Order of two Bloch levels at Γ in a square lattice with plane group p4

A particle in the infinite continuum has H = −∇² + V, with

V = 0.8 C₁ + 1.5 C₂ + 0.6 C₃ − 0.4 C₄
C₁ = cos x + cos y
C₂ = cos x cos y
C₃ = cos 2x + cos 2y
C₄ = cos(2x + y) + cos(x − 2y)

Lengths are in units of a/2π and energies of (2πħ/a)²/2m, for a square of side a. Reciprocal vectors G = (h, j) have integer entries, and |G|² = h² + j².

At Bloch vector k = (0, 0), sector A is odd under (x, y) → (−y, x). Sector B is even under (−y, x). Bound their lowest levels, E_A and E_B, and Δ = E_B − E_A.

Bounds are rounded outwards (lower ones down, upper ones up). Percentages, and bounds on Δ for this V, come from the printed numbers.

Term by term V ≥ −(0.8×2 + 1.5×1 + 0.6×2 + 0.4×2) = −5.1, and subdividing the cell proves V ≥ v = −1.94.

Sector A has symmetrized waves of kinetic energy 1, 2, 4, …, of which twelve are needed.

function | kinetic energy t | mean square
f₁ = cos x − cos y | 1 | 1
f₂ = sin x sin y | 2 | 1/4
f₃ = cos 2x − cos 2y | 4 | 1
f₄ = cos(2x + y) − cos(x − 2y) | 5 | 1
f₅ = cos(2x − y) − cos(x + 2y) | 5 | 1
f₆ = sin 2x sin 2y | 8 | 1/4
f₇ = cos 3x − cos 3y | 9 | 1
f₈ = cos(3x + y) − cos(x − 3y) | 10 | 1
f₉ = cos(3x − y) − cos(x + 3y) | 10 | 1
f₁₀ = cos(3x − 2y) − cos(2x + 3y) | 13 | 1
f₁₁ = cos 4x − cos 4y | 16 | 1
f₁₂ = cos(4x + y) − cos(x − 4y) | 17 | 1

C₁f₁ = (1/2) f₃
C₂f₁ = −(1/2) f₁ + (1/4) f₄ + (1/4) f₅
C₃f₁ = (1/2) f₁ − (1/2) f₄ − (1/2) f₅ + (1/2) f₇
C₄f₁ = −f₂ − (1/2) f₃ + f₆ + (1/2) f₈
Vf₁ = −0.45 f₁ + 0.4 f₂ + 0.6 f₃ + 0.075 f₄ + 0.075 f₅ − 0.4 f₆ + 0.3 f₇ − 0.2 f₈
C₁f₃ = (1/2) f₁ + (1/2) f₄ + (1/2) f₅ + (1/2) f₇
C₂f₃ = (1/4) f₈ + (1/4) f₉
C₃f₃ = (1/2) f₁₁
C₄f₃ = −(1/2) f₁ − (1/2) f₅ + (1/2) f₁₀ + (1/2) f₁₂
Vf₃ = 0.6 f₁ + 0.4 f₄ + 0.6 f₅ + 0.4 f₇ + 0.375 f₈ + 0.375 f₉ − 0.2 f₁₀ + 0.3 f₁₁ − 0.2 f₁₂

So f₁ has energy θ = 1 − 0.45 = 0.55, and squared couplings (after normalization) w₂ = 0.4²/4 = 0.04, w₃ = 0.6² = 0.36, w₄ = 0.075² = 0.005625, w₅ = 0.075² = 0.005625, w₆ = 0.4²/4 = 0.04, w₇ = 0.3² = 0.09 and w₈ = 0.2² = 0.04. Orthogonal to f₁ and f₃, H ≥ t + v ≥ 2 − 1.94 = 0.06. So E = −0.027 is a lower bound if the Schur complement of H − E on f₁ and f₃ is nonnegative. Each other function lowers that by at most the product of its couplings over t + v − E, which leaves [[a, b], [b, c]], with
a = 0.577 − 0.04/0.087 − 0.01125/3.087 − 0.04/6.087 − 0.09/7.087 − 0.04/8.087 ≥ 0.0893
c = 4.027 − 0.52/3.087 − 0.16/7.087 − 0.28125/8.087 − 0.04/11.087 − 0.09/14.087 − 0.04/15.087 ≥ 3.7885
|b| = |0.6 − 0.075/3.087 − 0.12/7.087 + 0.075/8.087| ≤ 0.5681
As a > 0 and ac ≥ b², E_A ≥ −0.027. From above, f₁ + u f₃ has energy (0.55 + 1.2 u + 4 u²)/(1 + u²), and u = −0.17 gives E_A ≤ 0.449.

Sector B starts at t = 0, 1, 2, …, of which nine are needed.

function | t | mean square
g₁ = 1 | 0 | 1
g₂ = cos x + cos y | 1 | 1
g₃ = cos x cos y | 2 | 1/4
g₄ = cos 2x + cos 2y | 4 | 1
g₅ = cos(2x + y) + cos(x − 2y) | 5 | 1
g₆ = cos(2x − y) + cos(x + 2y) | 5 | 1
g₇ = cos 2x cos 2y | 8 | 1/4
g₈ = cos 3x + cos 3y | 9 | 1
g₉ = cos(3x + y) + cos(x − 3y) | 10 | 1

C₁g₁ = g₂
C₂g₁ = g₃
C₃g₁ = g₄
C₄g₁ = g₅
Vg₁ = 0.8 g₂ + 1.5 g₃ + 0.6 g₄ − 0.4 g₅
C₁g₂ = g₁ + 2 g₃ + (1/2) g₄
C₂g₂ = (1/2) g₂ + (1/4) g₅ + (1/4) g₆
C₃g₂ = (1/2) g₂ + (1/2) g₅ + (1/2) g₆ + (1/2) g₈
C₄g₂ = g₃ + (1/2) g₄ + g₇ + (1/2) g₉
Vg₂ = 0.8 g₁ + 1.05 g₂ + 1.2 g₃ + 0.2 g₄ + 0.675 g₅ + 0.675 g₆ − 0.4 g₇ + 0.3 g₈ − 0.2 g₉

Here θ = 0, and w₂ = 0.8² = 0.64, w₃ = 1.5²/4 = 0.5625, w₄ = 0.6² = 0.36 and w₅ = 0.4² = 0.16. Keeping g₁ and g₂, with E = −0.84 below 2 − 1.94:
a = 0.84 − 0.5625/0.9 − 0.36/2.9 − 0.16/3.9 ≥ 0.049
c = 2.89 − 0.36/0.9 − 0.04/2.9 − 0.91125/3.9 − 0.04/6.9 − 0.09/7.9 − 0.04/8.9 ≥ 2.22
|b| = |0.8 − 0.45/0.9 − 0.12/2.9 + 0.27/3.9| ≤ 0.328
As a > 0 and ac ≥ b², E_B ≥ −0.84. From above, g₁ + u g₂ has energy (1.6 u + 2.05 u²)/(1 + u²), and u = −0.34 gives E_B ≤ −0.27.

So far −1.289 ≤ Δ ≤ −0.243, which already puts B lower. Now let P project on a sector's n functions of least kinetic energy, listed above or not. Ritz's upper bound ignores the rest. Schur's lower bound keeps the couplings to them, but lowers V to −1.94 among them. Aronszajn's lowers W = V + 1.94 ≥ 0 to WP(PWP)⁻¹PW, and also bounds the second level, which Temple's inequality needs.

sector | n | Ritz (upper) | Schur | Aronszajn | Temple | (upper − best lower)/splitting | time
A | 1 | 0.55 | −0.05 | 0.00 | no bound | 63% | 5 ms
A | 3 | 0.410 | 0.364 | 0.370 | 0.119 | 4.6% | 2 ms
A | 7 | 0.3850 | 0.3756 | 0.3763 | 0.3002 | 1.0% | 2 ms
A | 17 | 0.377773 | 0.377749 | 0.377750 | 0.377173 | 0.0026% | 3 ms
A | 40 | 0.37775117 | 0.37775116 | 0.37775116 | 0.37775112 | 1.1×10⁻⁶% | 5 ms
B | 1 | 0.00 | −1.55 | −1.20 | no bound | 138% | 3 ms
B | 3 | −0.37 | −0.56 | −0.54 | −0.70 | 20% | 3 ms
B | 7 | −0.4909 | −0.4943 | −0.4941 | −0.5072 | 0.37% | 4 ms
B | 16 | −0.493704 | −0.493752 | −0.493750 | −0.494142 | 0.0053% | 5 ms
B | 37 | −0.49374692 | −0.49374693 | −0.49374693 | −0.49374695 | 1.1×10⁻⁶% | 5 ms

Hence −0.87149810 ≤ Δ ≤ −0.87149808, and B is lower. Among all the levels at this k (uncertified), E_A is band 4 and E_B is band 1.

First-order perturbation theory gives Δ = −0.55. Second order gives 0.55 − 0.04/1 − 0.36/3 − 0.01125/4 − 0.04/7 − 0.09/8 − 0.04/9 ≈ 0.3658 for A, which is provably too low, by about 1.4% of |Δ|. For B it gives 0 − 0.64/1 − 0.5625/2 − 0.36/4 − 0.16/5 ≈ −1.0433, which is provably too low, by about 63% of |Δ|.

By Hellmann–Feynman, ⟨C⟩ is a level's slope in that term's amplitude. Every term has mean 0 in g₁. The means in the converged states are uncertified, and the last column is proved.

term | mean in f₁ | in state A | in state B | Δ without the term
C₁ | 0 | −0.16 | −0.45 | [−0.746, −0.745]
C₂ | −1/2 | −0.46 | −0.12 | [−1.44, −1.43]
C₃ | 1/2 | 0.35 | −0.16 | [−0.574, −0.573]
C₄ | 0 | 0.46 | 0.30 | [−0.904, −0.903]